Cutting a 14-site piece of the square lattice into fragments: lower bounds in the attractive Hubbard model

The sites, with one orbital each, lie on a square grid:

 1   2   3   4
 5       6   7
 8   9  10  11
12  13  14

The 18 nearest-neighbour bonds are 1–2–3–4, 6–7, 8–9–10–11, 12–13–14, 1–5, 3–6, 4–7, 5–8, 6–10, 7–11, 8–12, 9–13 and 10–14. The Hamiltonian is H = −t Σ hᵢⱼ + U Σ nᵢ↑nᵢ↓, where hᵢⱼ = Σσ (c†ᵢσ cⱼσ + h.c.) hops along a bond. Here t = 1 and U = −2, so energies are in units of t.

We bound E₀, the lowest energy of this finite lattice model with seven electrons, using interacting pieces of at most six sites.

Bounds are rounded outwards (lower ones down, upper ones up, after a tiny safety margin that can shift even round values). Gaps and percentages come from the printed numbers.

From above, the best determinant found gives −16.384 and a Lanczos vector of spin 1/2 over 364,364 determinants gives E₀ ≤ −16.862, with a hopping energy of −14.0. For a lower bound, put xᵢ = nᵢ − 1 and qᵢ = xᵢ²/2. Since Σxᵢ = −7, the on-site terms equal −2Σqᵢ + 7, and any multiple μ(Σxᵢ + 7) can be subtracted. If H is cut into pieces, E₀ is at least the sum of their lowest eigenvalues, each taken over all electron numbers N and spins S (Anderson's bound).

Start with the bonds. Each term is shared equally among those of the 18 pieces that contain it. Here μ = −1.8, which leaves a constant of 19.6. Like pieces share a row.

piece | how many | N, S | energy ≥
−h₁₂ − (q₁ + q₂) + 0.9(x₁ + x₂) | 2 | 0, 0 | −2.801
−h₂₃ − q₂ − (2/3)q₃ + 0.9x₂ + 0.6x₃ | 8 | 2, 0 | −2.493
−h₃₆ − (2/3)(q₃ + q₆) + 0.6(x₃ + x₆) | 4 | 2, 0 | −2.361
−h₆,₁₀ − (2/3)q₆ − 0.5q₁₀ + 0.6x₆ + 0.45x₁₀ | 2 | 2, 0 | −2.321
−h₁₀,₁₁ − 0.5q₁₀ − q₁₁ + 0.45x₁₀ + 0.9x₁₁ | 2 | 2, 0 | −2.480

So E₀ ≥ 19.6 − 2×2.801 − 8×2.493 − 4×2.361 − 2×2.321 − 2×2.480 = −24.992. The pieces' ground states disagree: ⟨q₂⟩ is 0.308 in {2, 3} but 0.500 in {1, 2} (the symmetry-averaged trial state has 0.360). Moving a little of a term to the piece where it contributes the higher energy raises the sum.

The next table tunes the shares, then adds a free-electron piece that spans the whole graph (its minimum is −Σ|one-electron levels|), and then lets overlapping pieces trade terms Sᵢ·Sⱼ, xᵢxⱼ and longer hops that cancel in the sum. Each entry has its own tuned μ. A linking piece is a bond that those rings miss, with its neighbours if that makes at most six.

pieces | how many | sites in each | equal | tuned | free piece | trades | gap/hopping energy | seconds
bonds | 18 | 2 | −24.08 | −22.70 | −20.02 | −20.02 | 23% | 1.2
stars (a site and its neighbours) | 14 | 3–5 | −23.45 | −20.25 | −19.04 | −18.20 | 9.6% | 4.5
connected triples | 31 | 3 | −23.49 | −21.49 | −19.31 | −18.69 | 13% | 5.2
squares with linking pieces | 8 | 4–5 | −21.23 | −20.02 | −18.80 | −18.48 | 12% | 2.1
connected sets of four | 50 | 4 | −22.62 | −20.25 | −18.92 | −18.14 | 9.1% | 22
fused squares (joined in pairs where they share a bond) with linking pieces | 6 | 4–6 | −19.79 | −18.28 | −18.15 | −17.93 | 7.6% | 4.6

For the fused squares with linking pieces, the three steps remove 52%, 4% and 8% of the equal shares' gap. The connected sets of four end above the squares with linking pieces, although the latter have up to five sites.

Here is a whole certificate on the fused squares with linking pieces, with the shares from the column “free piece” rounded. Here μ = −0.82, which leaves a constant of 12.74. Copies are images under the symmetry (2↔5, 3↔8, 4↔12, 6↔9, 7↔13, 11↔14). A piece's slack is its mean in the symmetry-averaged trial state less its bound.

piece | copies | N, S | energy ≥ | slack
−0.44h₁₂ − 0.66h₂₃ − 0.42h₃₄ − 0.22h₃₆ − 0.31q₁ − 1.58q₂ − 1.98q₃ − 0.51q₄ + 0.07q₆ + 0.15x₁ + 0.44x₂ + 0.4x₃ + 0.13x₄ + 0.03x₆ | 2 | 4, 0 | −3.697 | 0.226
−0.18h₁₂ − 0.12h₁₅ − 0.07h₂₃ − 0.69q₁ − 0.37q₂ + 0.02q₃ − 0.05q₅ + 0.13x₁ + 0.1x₂ + 0.01x₃ + 0.04x₅ | 2 | 2, 0 | −0.892 | 0.051
−0.32h₃₄ − 0.5h₃₆ − 0.76h₄₇ − 0.73h₆₇ − 0.63h₆,₁₀ − 0.74h₇,₁₁ − 0.6h₁₀,₁₁ − 0.04q₃ − 1.49q₄ − 2.07q₆ − 2(q₇ + q₁₁) − q₁₀ + 0.16x₃ + 0.4x₄ + 0.49x₆ + 0.57x₇ + 0.22x₁₀ + 0.48x₁₁ | 2 | 4, 0 | −7.741 | 0.281
−0.26(h₁₂ + h₁₅ + h₃₄ + h₇,₁₁ + h₈,₁₂ + h₁₃,₁₄) − 0.27(h₂₃ + h₅₈ + h₆₇ + h₉,₁₃) − 0.28(h₃₆ + h₈₉) − 0.24(h₄₇ + h₁₂,₁₃) − 0.37(h₆,₁₀ + h₉,₁₀) − 0.4(h₁₀,₁₁ + h₁₀,₁₄) + 0.26x₁ + 0.24(x₂ + x₅) + 0.25(x₃ + x₇ + x₈ + x₁₃) + 0.29(x₄ + x₁₂) + 0.3(x₆ + x₉) + 0.38x₁₀ + 0.34(x₁₁ + x₁₄) | 1 | free | −6.237 | 0.176

So E₀ ≥ 12.74 − 2×3.697 − 2×0.892 − 2×7.741 − 6.237 = −18.157. The slacks of all copies add up to 1.292, which is this certificate's gap up to rounding, and 43% of that lies in the piece on {3, 4, 6, 7, 10, 11} and its image. The best entry in the table of all the cuts gives −17.93 ≤ E₀ ≤ −16.862.